Particular solutions in a convex pentagon

The vertices are A(0, 0), B(5, 0), C(3, 4), D(1, 4) and E(0, 3), anticlockwise. Enclose the lowest eigenvalues of the continuum −∇² with hard walls.

Bounds are rounded outwards (lower ones down, upper ones up), and the relative error ε is rounded up.

In polar coordinates about a corner, with θ = 0 on the next side and continuous across the polygon, write [ν] = J_ν(1.14r) sin νθ. If ν is a multiple of 180°/angle, this vanishes on both adjacent sides. The sum u of the terms below solves −∇²u = 1.14²u exactly, and is fitted to be small on the walls. Every fit starts from an accurate finite-element estimate of the level.

corner | angle | terms | r, θ at (2, 2) | value there
A | 90° | −4.77[2] + 4.64[4] | 2.828, 45.0° | −2.301
B | 63.43° | 2.42[2.838] + 5.98[5.675] | 3.606, 29.7° | 1.151
C | 116.57° | 1.39[1.544] − 1.09[3.088] + 4.72[4.633] | 2.236, 63.4° | 0.627
D | 135° | 1.56[4/3] + 3.49[8/3] + 3.66[4] − 2.44[16/3] | 2.236, 71.6° | 0.334
E | 135° | 2.13[4/3] + 0.81[8/3] − 0.02[4] − 4.82[16/3] | 2.236, 63.4° | 1.187

side | u at its midpoint, corner by corner | proved bound on its size along the side
AB | 0.9310 − 1.5126 + 0.5742 = −0.0074 | 0.0100
BC | 1.7135 − 0.6899 − 1.0156 = 0.0080 | 0.0092
CD | −1.8107 + 1.4664 + 0.3448 = 0.0005 | 0.0100
DE | −1.1887 + 0.9310 + 0.2574 = −0.0003 | 0.0067
EA | −1.5576 − 0.4354 + 1.9981 = 0.0051 | 0.0068

On the disc of radius 1.75 about (2, 2), the angular mean of u is 0.998 J₀(1.14r), whose square integrates to 0.998²π×1.75²(J₀² + J₁²), with J₀ = 0.227 and J₁ = 0.577 at the rim. So ‖u‖ ≥ 1.91. Then ε = (wall maximum)√area/‖u‖ ≤ 0.0100√15.5/1.91 ≤ 0.021, and Moler–Payne puts a level between 1.14²/(1 ± ε), in [1.272, 1.328]. It is λ₁, since finite elements prove λ₂ ≥ 2.99. Longer sums, with the wavenumber refitted, give:

terms | relative error ε | lower | upper | time
16 | 0.0080 | 1.287 | 1.309 | 90 ms
24 | 0.00020 | 1.29800 | 1.29853 | 0.2 s
32 | 1.2×10⁻⁵ | 1.298246 | 1.298278 | 0.3 s
40 | 6.6×10⁻⁷ | 1.2982609 | 1.2982627 | 0.3 s

With one corner left out and all 32 terms placed at the others, ε is 0.014 without E (ν = 4/3), 0.012 without D (ν = 4/3), 0.0078 without C (ν = 1.544), 0.00078 without B (ν = 2.838) and 0.00037 without A (ν = 2).

Higher levels are enclosed in the same way, and numbered by finite-element bounds on their neighbours.

level | the one before ≤ | the next ≥ | ε, 40 terms | enclosure
2 | 1.30 | 3.35 | 6.8×10⁻⁶ | 3.022590 to 3.022632
3 | 3.03 | 5.09 | 1.6×10⁻⁶ | 3.388898 to 3.388910
4 | 3.39 | 6.14 | 2.8×10⁻⁶ | 5.165348 to 5.165378